Enclosing the natural occupation numbers of fluorenone

Fluorenone, C₁₃H₈O, has the SMILES O=C1c2ccccc2-c2ccccc12, whose order numbers its heavy atoms. It is held planar, with these (y, z) in Å and their images under y → −y: O1 (0, −3.05), C2 (0, −1.83), C3 (−1.19, −0.92), C4 (−2.54, −1.24), C5 (−3.47, −0.19), C6 (−3.03, 1.14), C7 (−1.67, 1.46), C8 (−0.74, 0.42). Hydrogens lie on the outer bisectors, with C–H = 1.09 Å. Ĥ is the Coulomb Hamiltonian of 6 of its 14 valence π electrons (88 electrons in all are frozen) in 10 orbitals: π₅² π₆² π₇² of Hartree–Fock (RHF) in 6-31G, and the 7 virtual π combinations closest to the STO-3G space. Its rounded integrals define a finite-basis problem, not the continuum one. Energies are in mEh, with totals counted from E(RHF) = −571.614 Eh. The Fock levels are π₅ −355, π₆ −350 (14% each on C10 and C7), π₇ −305 (17% each on C12 and C5), π₈ 107 (19% on C2), π₉ 179 (16% each on C10 and C7), π₁₀ 220 (15% each on C11 and C6), π₁₁ 268 (17% each on C12 and C5), π₁₂ 314 (27% on C2), π₁₃ 453 (13% each on C14 and C3) and π₁₄ 477 (16% each on C8 and C9). Percentages are uncertified weights of orbitals on atoms and, below, of vectors in excitations i → a of the RHF determinant (only the largest are listed).

ψ is the lowest of 2500 ¹A₁ states (in C₂v), and n₁ ≥ … ≥ n₁₀ are the eigenvalues of its spin-summed one-electron density matrix. Given sharp floors L under its energy and β under the next level, bound them from the energies E and occupations of trial states φ: configuration interaction truncated by excitation rank. Bounds are rounded outwards. Widths are taken from the printed bounds; other table entries, intermediate steps and diagnostics use unrounded values.

As an exception, sums of occupations come from their rounded bounds. The margin (±) from Weyl's inequality is rounded up.

The second ¹A₁ level (58% π₅ → π₈), rounded down, is β = 234. A verified Cholesky factorization of Ĥ − β plus a rank-one term proves that only ψ lies below it (this step needs the whole matrix, and is not timed below). A converged Temple bound gives L ≈ −46.293. By Eckart, the angle between φ and ψ has sin²θ ≤ (E − L)/(β − L). Half of any orbital's occupation is a probability, sin²α, and no measurement separates two states by more than their angle, so α moves by at most θ. By min–max this holds for each n_k.

CISD lies 2.1079 above L, so θ ≤ arcsin √(2.1079/280.293) ≈ 0.08683. Its n₄ = 0.0319 has α = 0.1266, so ψ's lies between 2 sin²(0.1266 − θ) and 2 sin²(0.1266 + θ), in [0.003, 0.090]. Its n₃ = 1.9626 has α = 1.4336, so ψ's lies between 2 sin²(1.4336 − θ) and 2 sin²(1.4336 + θ), in [1.901, 1.995]. Weyl's inequality with the trace distance gives only n₄ = 0.0319 ± 0.174, which does not even prove it positive. The last column divides by the uncertified true n₄ = 0.0361.
φ | dimension | ms to find φ | E − L | θ ≤ | true θ (uncertified) | n₃ of φ | of ψ | n₄ of φ | of ψ | width/n₄
RHF | 1 | <0.1 | 46.3 | 0.419 | 0.24 | 2 | [1.669, 2] | 0 | [0, 0.331] | 9.2
CISD | 132 | 1 | 2.11 | 0.0869 | 0.040 | 1.9626 | [1.901, 1.995] | 0.0319 | [0.003, 0.090] | 2.4
CISDT | 596 | 21 | 1.41 | 0.0710 | 0.032 | 1.9613 | [1.912, 1.991] | 0.0328 | [0.006, 0.079] | 2.0
CISDTQ | 1514 | 360 | 0.0290 | 0.0102 | 0.0037 | 1.9576 | [1.951, 1.964] | 0.0360 | [0.030, 0.042] | 0.33
CISDTQ5 | 2246 | 1000 | 0.00850 | 0.00551 | 0.0019 | 1.9575 | [1.9542, 1.9607] | 0.0361 | [0.0332, 0.0391] | 0.16

With CISDTQ5's θ ≤ 0.00551:
occupation | φ's natural orbital | in φ | α | in ψ
n₁ | 100% π₇ | 1.9642 | 1.4366 | [1.9612, 1.9671]
n₂ | 100% π₅ | 1.9595 | 1.4281 | [1.9563, 1.9626]
n₃ | 100% π₆ | 1.9575 | 1.4245 | [1.9542, 1.9607]
n₄ | 98% π₁₀ | 0.0361 | 0.1347 | [0.0332, 0.0391]
n₅ | 47% π₉ | 0.0360 | 0.1346 | [0.0331, 0.0390]
n₆ | 48% π₈ | 0.0266 | 0.1155 | [0.0241, 0.0292]
n₇ | 94% π₁₁ | 0.0141 | 0.0840 | [0.0123, 0.0160]
n₈ | 52% π₁₂ | 0.0025 | 0.0357 | [0.0018, 0.0034]
n₉ | 95% π₁₄ | 0.0019 | 0.0312 | [0.0013, 0.0027]
n₁₀ | 60% π₁₃ | 0.0015 | 0.0273 | [0.0009, 0.0022]

The weak occupations, from n₄ on, add up to [0.106, 0.132], while 6 less the others gives [0.109, 0.129]. Between 0.02 and 1.98, a common rule for choosing active orbitals, lie n₁ to n₆, and provably no others. Lowering L by 0.1 would widen n₄ to [0.026, 0.048], by 1 to [0.011, 0.075] and by 10 to [0, 0.200].